Borromean windows of AABC and its parts, in barrier-ringed wells

Particles move in the three-dimensional continuum at zero total momentum, with H = Σkᵢpᵢ² + gΣxᵢⱼ v(rᵢⱼ), p = −i∇ and v(r) = −exp(−r²) + 0.05 exp(−(r/4)²). Here k = ħ²/2m is 1/10 for A, 1/10 for B and 1 for C, and x is 0 for AA, 1 for AB, 5.5 for AC and 2.8 for BC. Like particles are bosons. For AAB, AAC, ABC and AABC, numbered as written, bound the critical g above which H has negative spectrum. Which can be bound while none of their parts is?

Bounds are rounded outwards (lower ones down, upper ones up), which can only narrow a proved window. The table's ratios come from the printed bounds, and are also rounded outwards.

Counting nodes at zero energy shows that p² + gv first binds at g₀ ∈ [3.8762, 3.8763]. So a pair binds at g₀(kᵢ + kⱼ)/x, which is in [0.775, 0.776] for AB, [0.775, 0.776] for AC and [1.522, 1.523] for BC.
If the kinetic energy T is at least Σaᵢⱼpᵢⱼ², with each pᵢⱼ conjugate to rᵢⱼ, then H ≥ 0 for g ≤ g₀ min(a/x). The naive shares (kᵢ + kⱼ)/(number of bodies − 1) drop each pair's overall motion, and Hall and Post's (kᵢ + kⱼ)(mᵢ + mⱼ)/Σm do not. Better still, take a simplex with squared edges Dᵢⱼ, put (Dⱼₗ − Dᵢₗ)/2Dᵢⱼ of each spectator's pₗ into pᵢⱼ, match T whenever pᵢ = −pⱼ and the rest vanish, and tune D until a is nearly proportional to x. Shares and their equations are exact rationals, used unrounded, and decimals of a/x are rounded down. In the other direction, a trial state has negative energy above g = ⟨T⟩/⟨−Σxv⟩.

AAB. For AB, the naive a/x = 1/10 gives 0.387, and Hall and Post's 2/15 gives 0.516. Edges D₁₂ = 38 and D₁₃ = 26 give p₁₂ = (p₁ − p₂)/2 and p₁₃ = (p₁ − p₃)/2 − (3/13)p₂. Matching needs
a₁₂ + (361/338) a₁₃ = 1/5
(1/4) a₁₂ + (725/676) a₁₃ = 1/5
so T = (2/1815) p₁₂² + (338/1815) (p₁₃² + p₂₃²). Now a/x ≥ 0.1862, and nothing binds up to 0.721.

AAC. For AC, the naive a/x = 1/10 gives 0.387, and Hall and Post's 0.1047 gives 0.405. Edges D₁₂ = 10 and D₁₃ = 14 give p₁₂ = (p₁ − p₂)/2 and p₁₃ = (p₁ − p₃)/2 + (1/7)p₂. Matching needs
a₁₂ + (25/98) a₁₃ = 0.2
(1/4) a₁₂ + 1.4133 a₁₃ ≈ 1.1
so T ≈ 0.001512 p₁₂² + 0.7781 (p₁₃² + p₂₃²). Now a/x ≥ 0.1414, and nothing binds up to 0.548.

ABC. For AB, AC and BC, the naive a/x = (1/10, 1/10, 0.1964) gives 0.387, and Hall and Post's (4/21, 0.1047, 0.2057) gives 0.405. Edges D₁₂ = 26, D₁₃ = 59 and D₂₃ = 67 give p₁₂ = (p₁ − p₂)/2 + (2/13)p₃, p₁₃ = (p₁ − p₃)/2 + (41/118)p₂ and p₂₃ = (p₂ − p₃)/2 + (33/134)p₁. Matching needs
a₁₂ + 0.0233 a₁₃ + 0.0644 a₂₃ ≈ 0.2
0.1198 a₁₂ + a₁₃ + 0.5569 a₂₃ ≈ 1.1
0.4275 a₁₂ + 0.7182 a₁₃ + a₂₃ ≈ 1.1
so T ≈ 0.1527 p₁₂² + 0.8424 p₁₃² + 0.4297 p₂₃². Now a/x ≥ (0.1527, 0.1531, 0.1534), and nothing binds up to 0.591.

AABC. For AB, AC and BC, the naive a/x = (1/15, 1/15, 0.1309) gives 0.258, and Hall and Post's (4/31, 0.07096, 0.1394) gives 0.275. Edges D₁₂ = 53, D₁₃ = 46, D₁₄ = 84 and D₃₄ = 89 give p₁₂ = (p₁ − p₂)/2, p₁₃ = (p₁ − p₃)/2 − (7/92)p₂ + (5/92)p₄, p₁₄ = (p₁ − p₄)/2 + (31/168)p₂ + (43/168)p₃ and p₃₄ = (p₃ − p₄)/2 + (19/89)(p₁ + p₂). Matching needs
a₁₂ + 0.6638 a₁₃ + 0.1991 a₁₄ ≈ 0.2
(1/4) a₁₂ + 1.1797 a₁₃ + 0.0647 a₁₄ + 0.0821 a₃₄ ≈ 0.2
(1/4) a₁₂ + 0.2156 a₁₃ + 1.4686 a₁₄ + 0.5091 a₃₄ ≈ 1.1
0.6146 a₁₃ + 1.1429 a₁₄ + a₃₄ ≈ 1.1
so T ≈ 0.001494 p₁₂² + 0.1128 (p₁₃² + p₂₃²) + 0.6210 (p₁₄² + p₂₄²) + 0.3209 p₃₄². Now a/x ≥ (0.1128, 0.1129, 0.1146), and nothing binds up to 0.437.

Sums of correlated Gaussians (their number and time in brackets) give upper bounds. The last column is the critical g relative to the g at which one of the cluster's pairs first binds, so it is at most 1.
cluster | critical g ≥ | ≤, small basis | ≤, large basis | ratio
AAB | 0.721 | 0.755 (8, 0.2 s) | 0.754 (32, 1.2 s) | [0.929, 0.973]
AAC | 0.548 | 0.600 (8, 0.1 s) | 0.600 (32, 0.9 s) | [0.706, 0.775]
ABC | 0.591 | 0.653 (8, 0.1 s) | 0.652 (32, 0.7 s) | [0.761, 0.842]
AABC | 0.437 | 0.497 (10, 0.2 s) | 0.496 (48, 4.2 s) | [0.563, 0.640]
AAB is bound with no bound part for 0.754 < g ≤ 0.775. AAC is bound with no bound part for 0.600 < g ≤ 0.775. ABC is bound with no bound part for 0.652 < g ≤ 0.775. AABC is bound with no bound part for 0.496 < g ≤ 0.548.